Intermediate Hamiltonians for the attractive Hellmann potential

In the continuum in three dimensions, H = −½∇² + V(r) in atomic units, with V(r) = −(1 + 10e^(−0.2r))/r. Bound the lowest level E with ℓ = 2 and with ℓ = 3, by splitting off a solvable Coulomb Hamiltonian H₀ and projecting the rest on N functions. Errors, in brackets, are relative to the binding energy.

Bounds are rounded outwards (lower ones down, upper ones up), and the Sturmians' κ and Z in the safe direction. Errors come from the printed numbers.

Write H = H₀ + W with W > 0. By Cauchy–Schwarz, W ≥ Σ|i⟩(B⁻¹)ᵢⱼ⟨j| for any N functions, where Bᵢⱼ = ⟨i|1/W|j⟩. Bazley takes H₀'s lowest eigenstates, so the levels are bounded below by those of an N×N matrix, but capped at the first level of H₀ that is left out. Ritz's upper bound uses ⟨i|W|j⟩ in place of B⁻¹. Integrals and eigenvalues are enclosed in interval arithmetic, and errors are measured from the middle of a validated node count's interval. The tables give that matrix's lowest eigenvalue, the cap, and the resulting bounds.

For ℓ = 2, −4.90123183 < E < −4.90123182, and the next level is between −2.119382 and −2.119381. The base potential −11/r leaves W = 10(1 − e^(−0.2r))/r. H₀'s levels begin −121/18, −121/32 and −2.42, and its first two reduced radial functions are r³e^(−11r/3) and (1 − 11r/12)r³e^(−11r/4). In the first, ⟨1/W⟩ ≈ 0.5494609, whose inverse 1.819966 replaces ⟨W⟩ ≈ 1.82217. For N = 2, with normalized functions, B ≈ [[0.54946088, −0.016653421], [−0.016653421, 0.60236935]] and B⁻¹ ≈ [[1.821492, 0.05035793], [0.05035793, 1.661503]].
N | matrix's lowest | cap | lower | Ritz | lower, next level
1 | −4.90226 | −121/32 | −4.9023 (0.022%) | −4.9000 (0.025%) | −3.79 (79%)
2 | −4.901642 | −2.42 | −4.90165 (0.0085%) | −4.90103 (0.0041%) | −2.42 (14%)
3 | −4.901502 | −121/72 | −4.90151 (0.0057%) | −4.901135 (0.0020%) | −2.11994 (0.026%)
4 | −4.901449 | −121/98 | −4.90145 (0.0045%) | −4.901164 (0.0014%) | −2.11981 (0.020%)
6 | −4.901406 | −121/162 | −4.90141 (0.0036%) | −4.901184 (0.00098%) | −2.11970 (0.015%)

Bound Coulomb states are not complete, but the Sturmians Sₙ, which are r³ e^(−κr) times Laguerre polynomials orthonormal in the weight 1/r, are. With a base −Z/r, they make H₀ + ½κ² diagonal, with entries κ(n + 3) − Z for n = 0, 1, …. Projecting W on Sₙ/r then proves E ≥ −½κ² if that diagonal plus B⁻¹ is positive, and no omitted entry is negative. Any Z ≥ 11 keeps W positive, and Z is taken about as large as the omitted entries allow. The Ritz column uses its own κ, at which −½κ² is its result. For N = 1, κ = 3.1333 and Z = 12.5 give the entries −3.1001 and 0.0332, and B⁻¹ ≈ 3.100116 lifts the first to 0.000016. For N = 2, κ = 3.130939 and Z = 15.6 give the entries −6.207183, −3.076244 and 0.054695. Then B ≈ [[0.15977408, 0.015183894], [0.015183894, 0.15167202]], and the sum [[0.111772, −0.632591], [−0.632591, 3.58026]] has determinant 1.4×10⁻⁶.
N | κ | Z | lower | Sturmian Ritz | time
1 | 3.1333 | 12.5 | −4.9088 (0.15%) | −4.76 (2.9%) | 50 ms
2 | 3.130939 | 15.6 | −4.90139 (0.0032%) | −4.8946 (0.14%) | 0.1 s
3 | 3.13089 | 18.7 | −4.9012361 (0.000087%) | −4.90100 (0.0047%) | 0.2 s
From below, two Sturmians beat the best result with six bound states.

For ℓ = 3, −2.0776700 < E < −2.0776699, and the next level is between −0.905268 and −0.905267. With the base −11/r, H₀'s levels begin −121/32, −2.42 and −121/72, and its first two reduced radial functions are r⁴e^(−11r/4) and (1 − 11r/20)r⁴e^(−11r/5). In the first, ⟨1/W⟩ ≈ 0.5867625, whose inverse 1.704267 replaces ⟨W⟩ ≈ 1.708751. For N = 2, with normalized functions, B ≈ [[0.5867625, −0.02739580], [−0.02739580, 0.6585458]] and B⁻¹ ≈ [[1.707584, 0.07103625], [0.07103625, 1.521452]].
N | matrix's lowest | cap | lower | Ritz | lower, next level
1 | −2.076983 | −2.42 | −2.42 (16%) | −2.0724 (0.25%) | −2.42 (167%)
2 | −2.077945 | −121/72 | −2.07795 (0.013%) | −2.07715 (0.025%) | −1.681 (86%)
3 | −2.077872 | −121/98 | −2.07788 (0.010%) | −2.07746 (0.010%) | −1.235 (36%)
4 | −2.077831 | −121/128 | −2.07784 (0.0082%) | −2.07754 (0.0063%) | −0.946 (4.5%)
6 | −2.077795 | −0.605 | −2.07780 (0.0063%) | −2.077591 (0.0038%) | −0.90543 (0.018%)
The cap sets the lower bound on E at N = 1.

With Sturmians, the entries are κ(n + 4) − Z. For N = 1, κ = 2.2 and Z = 11 give the entries −2.2 and 0, and B⁻¹ ≈ 2.72252 lifts the first to 0.52. For N = 2, κ = 2.0398 and Z = 12.2 give the entries −4.0408, −2.001 and 0.0388. Then B ≈ [[0.2386495, 0.04873027], [0.04873027, 0.2304507]], and the sum [[0.338535, −0.926038], [−0.926038, 2.53414]] has determinant 0.00035.
N | κ | Z | lower | Sturmian Ritz | time
1 | 2.2 | 11 | −2.42 (16%) | −1.82 (12%) | 50 ms
2 | 2.0398 | 12.2 | −2.0804 (0.13%) | −2.042 (1.7%) | 0.1 s
3 | 2.038559 | 14.2 | −2.07787 (0.0096%) | −2.0736 (0.20%) | 0.2 s
4 | 2.0384701 | 16.3 | −2.077681 (0.00053%) | −2.07725 (0.020%) | 0.5 s
From below, four Sturmians beat the best result with six bound states.